Local energies of the spin-1 XXZ two-leg ladder

Each cell n ∈ ℤ has spins aₙ and bₙ of length 1 (ħ = 1), and

H = Σₙ [aˣₙaˣₙ₊₁ + aʸₙaʸₙ₊₁ + bˣₙbˣₙ₊₁ + bʸₙbʸₙ₊₁ + 1.5 (aᶻₙaᶻₙ₊₁ + bᶻₙbᶻₙ₊₁ + aˣₙbˣₙ + aʸₙbʸₙ) + 2.25 aᶻₙbᶻₙ].

Bound the ground-state energy per cell, e, by Barta's inequality with Jastrow functions.

Bounds are rounded outwards (lower ones down, upper ones and ⟨H⟩ up), but a fraction's decimal after ≈ is rounded to the nearest. Gaps come from the printed bounds.

Turning a₁, b₂, a₃, b₄, … by π about z leaves no positive off-diagonal element. The ground state is then nonnegative, so for any ψ > 0, e is an average of the local energy Hψ/ψ per cell over configurations, and at least its minimum. For spins of length s and z component m, put ψ = φ Π √binomial(2s, s + m). A step from m to m ± 1 then contributes s ∓ m in place of a square root. A pattern lists the sites in the order a₁, b₁, a₂, … and repeats. In patterns, +, 0 and − are m = 1, 0 and −1.

For φ = 1 the local energy is 5.25 on ++, −1 on +0, −2.25 on +−, −3.5 on 00, −7.875 on +0−+, −6 on +0−0 and −12.25 on +−−+, and a search of all patterns finds nothing lower than −12.25.

For φ = Πₙ u^((aᶻₙ)² + (bᶻₙ)²), lowering aᶻₙ and raising aᶻₙ₊₁ multiplies φ by u^(−2aᶻₙ + 2aᶻₙ₊₁ + 2); lowering bᶻₙ and raising bᶻₙ₊₁, by u^(−2bᶻₙ + 2bᶻₙ₊₁ + 2); lowering aᶻₙ and raising bᶻₙ, by u^(−2aᶻₙ + 2bᶻₙ + 2) (with the values before the move).

pattern | local energy | at u = 3/2
++ | 5.25 | 5.2500
+0 | −u² | −2.2500
+− | 0.75 − 3u⁻² | −0.5833
00 | −3.5u² | −7.8750
+0−0 | −3 − 2u⁻² − u² | −6.1389
+−−+ | −5.25 − 7u⁻² | −8.3611

Each piece of the local energy depends on at most three consecutive spins, so a configuration is a path through overlapping words, and the lowest is a cycle. The table shows a few, including the lowest from a search of them all, the pattern +−−+, so e ≥ −301/36 ≈ −8.3611.

For φ = Πₙ u^((aᶻₙ)² + (bᶻₙ)²) v^(bᶻₙaᶻₙ₊₁), lowering aᶻₙ and raising aᶻₙ₊₁ multiplies φ by u^(−2aᶻₙ + 2aᶻₙ₊₁ + 2) v^(−bᶻₙ₋₁ + bᶻₙ); lowering bᶻₙ and raising bᶻₙ₊₁, by u^(−2bᶻₙ + 2bᶻₙ₊₁ + 2) v^(−aᶻₙ₊₁ + aᶻₙ₊₂); lowering aᶻₙ and raising bᶻₙ, by u^(−2aᶻₙ + 2bᶻₙ + 2) v^(−bᶻₙ₋₁ + aᶻₙ₊₁).

pattern | local energy | at u = 11/8, v = 13/8
++ | 5.25 | 5.2500
+0 | 1.5 − 1.5v − u² | −2.8281
+− | 0.75 − 3u⁻²v² | −3.4401
00 | −3.5u² | −6.6172
++−− | −0.75 − 4u⁻²v² | −6.3368
+−−+ | −5.25 − 7u⁻²v⁻² | −6.65212
+−0+−0 | −2.75 − u⁻² − (4/3)u⁻²v − (2/3)(v⁻¹ + v²) | −6.5956

With words of four spins, the search finds no cycle below the pattern +−−+, so e ≥ −6.6522.

For φ = Πₙ u^((aᶻₙ)² + (bᶻₙ)²) v^(aᶻₙbᶻₙ) w^(aᶻₙaᶻₙ₊₁ + bᶻₙbᶻₙ₊₁) t^(bᶻₙaᶻₙ₊₁), lowering aᶻₙ and raising aᶻₙ₊₁ multiplies φ by u^(−2aᶻₙ + 2aᶻₙ₊₁ + 2) v^(−bᶻₙ + bᶻₙ₊₁) w^(−aᶻₙ₋₁ + aᶻₙ − aᶻₙ₊₁ + aᶻₙ₊₂ − 1) t^(−bᶻₙ₋₁ + bᶻₙ); lowering bᶻₙ and raising bᶻₙ₊₁, by u^(−2bᶻₙ + 2bᶻₙ₊₁ + 2) v^(−aᶻₙ + aᶻₙ₊₁) w^(−bᶻₙ₋₁ + bᶻₙ − bᶻₙ₊₁ + bᶻₙ₊₂ − 1) t^(−aᶻₙ₊₁ + aᶻₙ₊₂); lowering aᶻₙ and raising bᶻₙ, by u^(−2aᶻₙ + 2bᶻₙ + 2) v^(aᶻₙ − bᶻₙ − 1) w^(−aᶻₙ₋₁ + bᶻₙ₋₁ − aᶻₙ₊₁ + bᶻₙ₊₁) t^(−bᶻₙ₋₁ + aᶻₙ₊₁).

pattern | local energy | at u = 23/22, v = 14/25, w = 18/25, t = 15/14
++ | 5.25 | 5.2500
+0 | 1.5 − 1.5w⁻²t − u²w⁻¹ | −3.1182
+− | 0.75 − 3u⁻²vw⁻⁴t² | −5.8159
00 | −1.5u²v⁻¹ − 2u²w⁻¹ | −5.9637
+−00 | −1.125 − 1.5u⁻²v − 2vwt⁻¹ − 0.375(u²v⁻¹w⁻⁴t² + u²v⁻¹w⁴t⁻²) | −5.9440
+−−+ | −5.25 − 3u⁻²vw⁴t⁻² − 4u⁻²v²w³t⁻² | −5.9830
++−−00 | 0.5 − (4/3)u⁻²v⁻²wt − (2/3)(v⁻¹t⁻¹ + v⁻¹t²) − 0.25(u²v⁻¹t⁻² + u²v⁻¹t²) | −5.9638
++++−−−− | 2.25 − 2u⁻²v⁻²w⁻¹ | −5.8542

With words of seven spins, the search finds no cycle below the pattern +−−+, so e ≥ −5.9830.

A matrix-product state of bond dimension 32 gives e ≤ −5.783. Each row below optimizes one factor for every product of z components of its type and of even degree. Distances count places in the order above. The factors printed above were simplified, so a row of the same type can do better. A gap is the distance to −5.783 as a fraction of |e| ≈ 5.783.

products | factors | e ≥ | gap | some lowest patterns | ⟨H⟩ in ψ | time
one site | 2 | −8.228 | 42% | 00, +−−+ | −2.931 | 0.01 s
pairs, distance ≤ 1 | 4 | −6.615 | 14% | 00, ++−−, +−−+ | −2.556 | 0.03 s
pairs, distance ≤ 2 | 6 | −5.975 | 3.3% | 00, +−00, +−−+ | −4.939 | 0.04 s
pairs, distance ≤ 3 | 8 | −5.915 | 2.3% | +0−0, +−−+, 0+0− | −5.021 | 0.5 s
degree ≤ 4, distance ≤ 1 | 6 | −6.523 | 13% | 00, ++−−, +0−0 | −2.443 | 0.04 s
degree ≤ 4, distance ≤ 2 | 16 | −5.926 | 2.5% | +−, 00, −+ | −5.007 | 0.1 s

So local energies and that state give −5.915 ≤ e ≤ −5.783. The lower bound comes from the optimized factors of the row “pairs, distance ≤ 3”, by a separate certificate that is not printed. For comparison, locally translation-invariant density matrices on six spins give e ≥ −5.818 (1 s), a gap of 0.035, which is 3.8 times narrower than the 0.132 of local energies. Altogether, with those density matrices, −5.818 ≤ e ≤ −5.783.